Counting the bound states of the well sech²(r)/r

In the continuum in three dimensions, H = −∇² + V(r) (ħ = 1, mass ½), with V(r) = −200 sech²(r)/r. For E = 0, −100 and −400, limit the number N(ℓ) of levels below E with angular momentum ℓ, and the total Σ(2ℓ + 1)N(ℓ).

Limits and their constants are rounded outwards to the digits shown (lower ones down, upper ones up), before being turned into whole counts; bounds on q may have an extra margin. The tables' limits and the percentages come from the printed numbers.

In t = ln r, N(ℓ) counts the levels of −d²/dt² − q below −λ², where λ = ℓ + ½ and q = r²(E − V). At E = 0, q = 200r sech²(r), which peaks at r ≈ 0.77. As q ≤ 89.55 ≤ 9.5², only ℓ ≤ 8 can count (Hardy). Each nodal interval needs its own share of ∫q₊^p dt, where q₊ = max(q, 0) (Bargmann for p = 1, otherwise Glaser–Martin–Grosse–Thirring):
∫q₊ dt ≈ 200.00, times 1/2, gives N ≤ 100.1/λ
∫q₊² dt ≈ 11817, times 3/16, gives N ≤ 2216/λ³
∫q₊⁴ dt ≈ 6.4498×10⁷, times 945/8192, gives N ≤ 7441000/λ⁷
∫√q₊ dt ≈ 33.473, times 2/π, gives N ≤ 21.31, as V is monotonic (Calogero–Cohn)
Solvable wells in t, with y ∝ r^b, give both limits. Morse's c + A(2y − y²) has ⌈(√A − √(λ² − c))/|b| − ½⌉ levels. Pöschl and Teller's c + Ay/(1 + y)² has ⌈(√(A + b²/4) − 2√(λ² − c))/b − ½⌉ levels. A negative count means none. Interval arithmetic proves:
(a) Aimed at ℓ = 6, y = √(r/0.77) allows q ≥ −134.58 + 220(2y − y²), so N ≥ ⌈29.164 − 2√(λ² + 134.58)⌉.
(b) Aimed at ℓ = 0, y = r/0.84 allows q ≥ −0.11 + 87(2y − y²), so N ≥ ⌈8.827 − √(λ² + 0.11)⌉.
(c) Aimed at ℓ = 6, y = (r/0.7)^(5/2) allows q ≤ 29.2 + 272y/(1 + y)², so N ≤ ⌈6.116 − 4√(λ² − 29.2)/5⌉ for λ² > 29.2.
(d) Aimed at ℓ = 0, y = (r/0.64)^(5/4) allows q ≤ 0.15 + 372y/(1 + y)², so N ≤ ⌈14.938 − 8√(λ² − 0.15)/5⌉.
The table has the three integral limits that depend on λ, which are to be rounded down, and the lettered ones, which are to be rounded up. Then come the range that all the limits prove, Calogero and Cohn's included, and the true N from a validated node count.
ℓ | p=1 | p=2 | p=4 | (a) | (b) | (c) | (d) | proved | N
0 | 200.2 | 17800 | 953000000 | 5.94 | 8.22 | none | 14.44 | 9–15 | 10
1 | 66.8 | 657 | 436000 | 5.76 | 7.29 | none | 12.62 | 8–13 | 9
2 | 40.1 | 142 | 12200 | 5.42 | 6.30 | none | 10.99 | 7–11 | 8
3 | 28.6 | 51.7 | 1160 | 4.92 | 5.31 | none | 9.38 | 6–10 | 7
4 | 22.3 | 24.4 | 200 | 4.27 | 4.31 | none | 7.77 | 5–8 | 6
5 | 18.2 | 13.4 | 48.9 | 3.48 | 3.31 | 5.30 | 6.16 | 4–6 | 4
6 | 15.4 | 8.07 | 15.2 | 2.56 | 2.31 | 3.23 | 4.56 | 3–4 | 3
7 | 13.4 | 5.26 | 5.58 | 1.53 | 1.31 | 1.96 | 2.96 | 2 | 2
8 | 11.8 | 3.61 | 2.33 | 0.40 | 0.32 | 0.87 | 1.36 | 1 | 1
The total, 310, is bracketed by 9 + 24 + 35 + 42 + 45 + 44 + 39 + 30 + 17 = 285 and 15 + 39 + 55 + 70 + 72 + 66 + 52 + 30 + 17 = 416. For ℓ ≤ 8, Bargmann alone allows 1767, and all the integrals 881. Numerically, as λ rises from ½, N drops at λ ≈ 1.061, 1.920, 2.783, 3.651, 4.526, 5.408, 6.298, 7.196, 8.101 and 9.013. These have Σλ ≈ 49.957 and Σλ³ ≈ 2215.6, which are 50% and 99.98% of their Lieb–Thirring limits, 100.1 and 2216.

At E = −100, q = 100r(2 sech²(r) − r), which peaks at r ≈ 0.47 and vanishes at 0.931. As q ≤ 53.87 ≤ 7.5², only ℓ ≤ 6 can count. The integrals are about 102.87, 3666.0, 7261200 and 22.255, so N ≤ 51.44/λ, 687.4/λ³, 837700/λ⁷ and 14.17.
(a) Aimed at ℓ = 4, y = r/0.47 allows q ≥ −3.08 + 56(2y − y²), so N ≥ ⌈6.983 − √(λ² + 3.08)⌉.
(b) Aimed at ℓ = 0, y = r/0.44 allows q ≥ −0.05 + 45(2y − y²), so N ≥ ⌈6.208 − √(λ² + 0.05)⌉.
(c) Aimed at ℓ = 4, y = (r/0.4)^(5/2) allows q ≤ 14.24 + 180y/(1 + y)², so N ≤ ⌈4.890 − 4√(λ² − 14.24)/5⌉ for λ² > 14.24.
(d) Aimed at ℓ = 0, y = (r/0.47)^(3/4) allows q ≤ 0.07 + 54(2y − y²), so N ≤ ⌈9.298 − 4√(λ² − 0.07)/3⌉.
ℓ | p=1 | p=2 | p=4 | (a) | (b) | (c) | (d) | proved | N
0 | 102.9 | 5500 | 108000000 | 5.15 | 5.66 | none | 8.74 | 6–9 | 7
1 | 34.3 | 204 | 49100 | 4.67 | 4.69 | none | 7.33 | 5–8 | 6
2 | 20.6 | 43.994 | 1380 | 3.92 | 3.69 | none | 5.99 | 4–6 | 5
3 | 14.7 | 16.1 | 131 | 3.06 | 2.70 | none | 4.65 | 4–5 | 4
4 | 11.5 | 7.55 | 22.5 | 2.15 | 1.70 | 2.93 | 3.31 | 3 | 3
5 | 9.36 | 4.14 | 5.51 | 1.20 | 0.70 | 1.69 | 1.98 | 2 | 2
6 | 7.92 | 2.51 | 1.71 | 0.25 | −0.30 | 0.66 | 0.64 | 1 | 1
The total, 140, is bracketed by 6 + 15 + 20 + 28 + 27 + 22 + 13 = 131 and 9 + 24 + 30 + 35 + 27 + 22 + 13 = 160.

At E = −400, q = 200r(sech²(r) − 2r), which peaks at r ≈ 0.22 and vanishes at 0.421. As q ≤ 22.59 ≤ 5.5², only ℓ ≤ 4 can count. The integrals are about 44.106, 660.86, 230380 and 14.666, so N ≤ 22.06/λ, 124.0/λ³, 26580/λ⁷ and 9.34.
(a) Aimed at ℓ = 3, y = r/0.2 allows q ≥ −1.46 + 23(2y − y²), so N ≥ ⌈4.295 − √(λ² + 1.46)⌉.
(b) Aimed at ℓ = 0, y = r/0.18 allows q ≥ 18(2y − y²), so N ≥ ⌈3.742 − λ⌉.
(c) Aimed at ℓ = 3, y = r/0.23 allows q ≤ 1.91 + 21(2y − y²), so N ≤ ⌈4.083 − √(λ² − 1.91)⌉ for λ² > 1.91.
(d) Aimed at ℓ = 0, y = r/0.25 allows q ≤ 25(2y − y²), so N ≤ ⌈4.500 − λ⌉.
ℓ | p=1 | p=2 | p=4 | (a) | (b) | (c) | (d) | proved | N
0 | 44.2 | 992 | 3410000 | 2.98 | 3.24 | none | 4.00 | 4 | 4
1 | 14.8 | 36.8 | 1560 | 2.36 | 2.24 | 3.50 | 3.00 | 3 | 3
2 | 8.83 | 7.94 | 43.6 | 1.51 | 1.24 | 1.9998 | 2.00 | 2 | 2
3 | 6.31 | 2.90 | 4.14 | 0.59 | 0.24 | 0.87 | 1.00 | 1 | 1
4 | 4.91 | 1.37 | 0.72 | −0.37 | −0.76 | −0.19 | 0.00 | 0 | 0
The total is exactly 4 + 9 + 10 + 7 = 30.

Where the rounded working above lands on a short decimal, the bound is taken one unit further out, to allow for the digits not shown.